A Delsarte–Yudin test of the harmonic frame {0, 1, 2, 5} modulo 8 as a ground state of 1/r⁴ on ℂP³

N = 8 pure states of a system with 4 levels act as classical particles. Unit vectors x and y have the distance r = √(1 − |⟨x,y⟩|²). The energy E sums 1/r⁴ over all 28 pairs, and E₀ is its minimum. The candidate is the states with amplitudes ω^(ja)/√4, where ω = exp(2πi/8), a runs over 0, 1, 2, 5, and j = 0, …, 7.

Bounds are rounded outwards (lower ones down, upper ones up). Unlike other decimals, differences from a bound (also as percentages) use its printed value.

Among the a, the differences 1, 2, …, 4 modulo 8 occur 2, 1, 2, 2 times. So |Σ ω^(ja)|² = 2, 4, 2, 0 for j = 1, …, 4, and dividing by 16 gives the squared overlaps.

With t = |⟨x,y⟩|², a pair has f(t) = 1/(1 − t)². The zonal polynomials of ℂP³ are P₁ = (4t − 1)/3, P₂ = (15t² − 10t + 1)/6, P₃ = (56t³ − 63t² + 18t − 1)/10, P₄ = (210t⁴ − 336t³ + 168t² − 28t + 1)/15, … Decimals are calculated from unrounded values, and then rounded.
t | partners n | f | P₁ | P₂ | P₃ | P₄
0 | 1 | 1 | −1/3 | 1/6 | −1/10 | 1/15
1/8 | 4 | 64/49 | −1/6 | −1/384 | 3/80 | −983/30720
1/4 | 2 | 16/9 | 0 | −3/32 | 7/160 | 3/640
So E/N = ½ Σ n f = 4313/882. The candidate's structure factors S_k = 1 + Σ n P_k are S₁ = 0, S₂ = 31/32, S₃ = 91/80, S₄ = 2427/2560, so it's a 1-design. Any configuration's S_k are sums of squares, and for h = Σ c_k P_k,
2E/N = 8c₀ − h(1) + Σ n (f − h) + Σ_(k≥1) c_k S_k.
A bound needs h ≤ f and c₁, c₂, … ≥ 0.

Interpolating f at its own 0, 1/8, 1/8, 1/4, 1/4 gives Newton coefficients 1, 120/49, 1472/343, 24832/3087, 128000/9261, and h = 740213/324135 + (421010/64827) P₁ + (37984/5145) P₂ + (269120/64827) P₃ + (64000/64827) P₄. It proves E₀/N ≥ −1.516, and misses the candidate by (c₂S₂ + c₃S₃ + c₄S₄)/2 ≈ 6.41.

With S₁ = 0 the 7 partners have the mean t = 1/7, so Jensen's inequality suggests a tangent there. At t = 1/7, f = 49/36 and f′ = 343/108, so the tangent is h = 245/144 + (343/144) P₁. The slack f − h = (49/108)(t − 1/7)²(10 − 7t)/(1 − t)² is nonnegative on [0, 1). Hence E₀/N ≥ (8c₀ − h(1))/2 = (8 × 245/144 − 49/12)/2, and
4.763 ≤ E₀/N ≤ 4.891.

These bounds differ by 0.128, which is 2.6% of the upper bound. Of the slack, 36.7% comes from t = 0, 2.7% from t = 1/8 and 60.6% from t = 1/4. The candidate is not a ground state: numerical descent reaches a verified E/N ≤ 4.764, which is below the candidate's E/N by 0.126, or 98% of the gap. So 4.763 ≤ E₀/N ≤ 4.764.